Two-mode Dicke model of 2 qubits

N = 2 qubits with Pauli matrices X, Y, Z couple to two untruncated modes through q = a + a†, q′ = b + b† and y = ΣXᵢ/√N. In units of a's quantum,
H = a†a + 4b†b + 0.25ΣZᵢ + 0.2qy + 0.5q′y.
Enclose the ground energy E over all spin sectors, and ⟨q²⟩.

Bounds and percentage ranges are rounded outwards (lower ends down, upper ends up), and product states' energies are rounded up. Gaps and percentage errors come from the printed numbers.

With |A|² = A†A, a†a = |a − a†|²/4 + q²/4 − 1/2, so the commuting coordinates x = (q, q′, y) have the potential xᵀKx/4, with K = [1, 0, 0.4; 0, 4, 1; 0.4, 1, 0]. The qubits' splitting is Δ = 0.5. If their total spin were an oscillator (Holstein–Primakoff), the squared frequencies would be the eigenvalues of diag(1, 4, 0.5)(K + diag(0, 0, 0.5)), so z³ − 17.25z² + 18.17z − 0.72 = 0 and z ≈ 0.0412, 1.08, 16.1. The unrounded roots estimate E as (Σ√z − 5.5)/2 − 0.5 ≈ −0.6203. A product state with ⟨X⟩ = 0, and each mode in its best Gaussian state, gives E ≤ −0.5000. Ritz's method on 9963 permutation-symmetric states about it gives E ≤ −0.5924, a gain of C ≈ 0.0924.

From below, subtract |A|²/4 for one operator A on each mode and each qubit, as if the ground state were a Gaussian in x.
For a: A = (a − a†) + 0.981q − 0.006q′ + 0.292y. Its commutator leaves (0.981 − 1)/2 = −0.0095.
For b: A = 2(b − b†) − 0.011q + 1.994q′ + 0.456y. Its commutator leaves (3.988 − 4)/2 = −0.006.
For a qubit: A = −icY + 0.829(X − y/√2) + (0.19q + 0.148q′ + 0.626y)/√2. Its own X has the weight 0.829 + (0.626 − 0.829)/2 = 0.7275, so c = 0.5/0.7275 ≈ 0.68729 makes the commutator supply 0.25Z. In the sum over the group, Σ(X − y/√N)² = N − y² and its cross terms cancel, so the group costs 2(c² + 0.829²)/4 ≤ 0.5799.
Let W's rows be the linear forms in x that end each A. What is left of K is
K + diag(0, 0, 0.829²) − WᵀW = [0.001418, −0.0003, −0.000376; −0.0003, 0.002024, −0.00016; −0.000376, −0.00016, 0.002165].
That is positive semidefinite, with the nonzero pivots 0.0014, 0.0020, 0.0020, so E ≥ −0.0095 − 0.006 − 0.5799 = −0.5954.

With more digits, and with parts of W left out:
restriction | lower bound | gap/C | time
no x in the modes' A (adiabatic) | −3.001 | 26 | 10 ms
W diagonal | −1.334 | 8.0 | 20 ms
no q or q′ in the qubits' A | −0.613 | 0.22 | 20 ms
no y in the modes' A | −0.947 | 3.8 | 20 ms
no restriction | −0.5937 | 0.014 | 20 ms
The oscillator estimate is too low by 28% to 31% of C.

Re-optimized squares give H + 0.05q² ≥ −0.5407 and H − 0.05q² ≥ −0.6544. Subtracting E ≤ −0.5924 and dividing shows 1.034 ≤ ⟨q²⟩ ≤ 1.24 in the ground state, where a's vacuum has 1.

With one thing changed, and C taken afresh in each row:
change | product state's ⟨X⟩ | its energy | oscillator estimate | E | gap/C
mode–qubit couplings × 0.25 | 0 | −0.5000000 | −0.5052154 | [−0.5051797, −0.5051773] | 4.6e-4
× 0.5 | 0 | −0.500000 | −0.521890 | [−0.521216, −0.521176] | 0.0019
× 0.75 | 0 | −0.50000 | −0.55432 | [−0.54971, −0.54943] | 0.0057
× 1.5 | 0.84 | −0.5967 | unstable | [−0.7476, −0.7380] | 0.068
× 2 | 0.952 | −0.896 | unstable | [−1.023, −0.993] | 0.31
each N × 4 | 0 | −2.0000 | −2.1203 | [−2.1090, −2.1075] | 0.014
each N × 20 | 0 | −10.00000 | −10.12033 | [−10.11732, −10.11653] | 0.0068